Two-mode Dicke model of 5 + 10 qubits with a direct dipole coupling

Qubits with Pauli matrices X, Y, Z form groups of N = 5 and 10, and Σₛ sums over group s. They couple to two untruncated modes through q = a + a†, q′ = b + b† and yₛ = ΣₛXᵢ/√Nₛ. In units of a's quantum,
H = a†a + b†b + 0.125Σ₁Zᵢ + 2Σ₂Zᵢ + 0.5qy₁ + 0.3qy₂ − 0.25q′y₁ + 0.25q′y₂ + 0.1y₁².
Enclose the ground energy E over all spin sectors, and ⟨q²⟩.

Bounds are rounded outwards (lower ones down, upper ones up), and product states' energies are rounded up. Gaps come from the printed numbers.

With |A|² = A†A, a†a = |a − a†|²/4 + q²/4 − 1/2, so the commuting coordinates x = (q, q′, y₁, y₂) have the potential xᵀKx/4, with K = [1, 0, 1, 0.6; 0, 1, −0.5, 0.5; 1, −0.5, 0.4, 0; 0.6, 0.5, 0, 0]. The qubits' splittings are Δ = 0.25, 4. If each group were an oscillator (Holstein–Primakoff), the squared frequencies would be the eigenvalues of diag(1, 1, 0.25, 4)(K + diag(0, 0, 0.25, 4)), so z⁴ − 18.1625z³ + 33.1725z² − 13.2135z − 2.1565 = 0 and z ≈ −0.123, 0.859, 1.27, 16.2. A negative root means that ⟨X⟩ = 0 is unstable at large N, so there is no estimate. A product state with ⟨X⟩ = 0.966, 0.07, and each mode in its best Gaussian state, gives E ≤ −21.1884. Ritz's method on 19800 permutation-symmetric states about ⟨X⟩ = 0 gives E ≤ −21.2362, a gain of C ≈ 0.0478.

From below, subtract |A|²/4 for one operator A on each mode and each qubit, as if the ground state were a Gaussian in x.
For a: A = (a − a†) + 0.96q − 0.021q′ + 1.014y₁ + 0.122y₂. Its commutator leaves (0.96 − 1)/2 = −0.02.
For b: A = (b − b†) − 0.021q + 0.976q′ − 0.47y₁ + 0.101y₂. Its commutator leaves (0.976 − 1)/2 = −0.012.
For a qubit of group 1: A = −icY + 0.943(X − y₁/√5) + (0.127q − 0.059q′ + 0.189y₁ − 0.002y₂)/√5. Its own X has the weight 0.943 + (0.189 − 0.943)/5 = 0.7922, so c = 0.25/0.7922 ≈ 0.31558 makes the commutator supply 0.125Z. In the sum over the group, Σ(X − y/√N)² = N − y² and its cross terms cancel, so the group costs 5(c² + 0.943²)/4 ≤ 1.2361.
For a qubit of group 2: A = −icY + 2.005(X − y₂/√10) + (0.242q + 0.201q′ − 0.037y₁ + 1.997y₂)/√10. Its own X has the weight 2.005 + (1.997 − 2.005)/10 = 2.0042, so c = 4/2.0042 ≈ 1.9958, and the cost is 10(c² + 2.005²)/4 ≤ 20.0082.
Let W's rows be the linear forms in x that end each A. What is left of K is
K + diag(0, 0, 0.943², 2.005²) − WᵀW = [0.003266, −0.000493, 0.001641, 0.001981; −0.000493, 0.003101, −0.001398, 0.002471; 0.001641, −0.001398, 0.003063, −0.001971; 0.001981, 0.002471, −0.001971, 0.006927].
That is positive semidefinite, with the nonzero pivots 0.0033, 0.0030, 0.0018, 0.0012, so E ≥ −0.02 − 0.012 − 1.2361 − 20.0082 = −21.2763.

With more digits, and with parts of W left out:
restriction | lower bound | gap/C | time
no x in the modes' A (adiabatic) | −22.189 | 20 | 20 ms
W diagonal | −22.440 | 25 | 80 ms
no q or q′ in the qubits' A | −21.402 | 3.5 | 20 ms
no y in the modes' A | −21.682 | 9.3 | 20 ms
no restriction | −21.2703 | 0.71 | 20 ms

Re-optimized squares give H + 0.05q² ≥ −21.0218 and H − 0.05q² ≥ −21.6566. Subtracting E ≤ −21.2362 and dividing shows 4.288 ≤ ⟨q²⟩ ≤ 8.408 in the ground state, where a's vacuum has 1.

With one thing changed, and C taken afresh in each row:
change | product state's ⟨X⟩ | its energy | oscillator estimate | E | gap/C
mode–qubit couplings × 0.25 | 0, 0 | −20.52500 | −20.55933 | [−20.55822, −20.55792] | 0.0091
× 0.5 | 0, 0 | −20.52500 | −20.59780 | [−20.59791, −20.59761] | 0.0041
× 0.75 | 0.773, 0.029 | −20.5905 | unstable | [−20.7255, −20.7164] | 0.072
× 1.5 | 0.996, 0.204 | −23.334 | unstable | [−23.427, −23.408] | 0.26
× 2 | 0.999, 0.472 | −27.091 | unstable | [−27.227, −27.191] | 0.36
each N × 4 | 0.961, 0.07 | −84.775 | unstable | [−84.851, −84.820] | 0.69
each N × 20 | 0.96, 0.07 | −423.907 | unstable | [−423.982, −423.952] | 0.67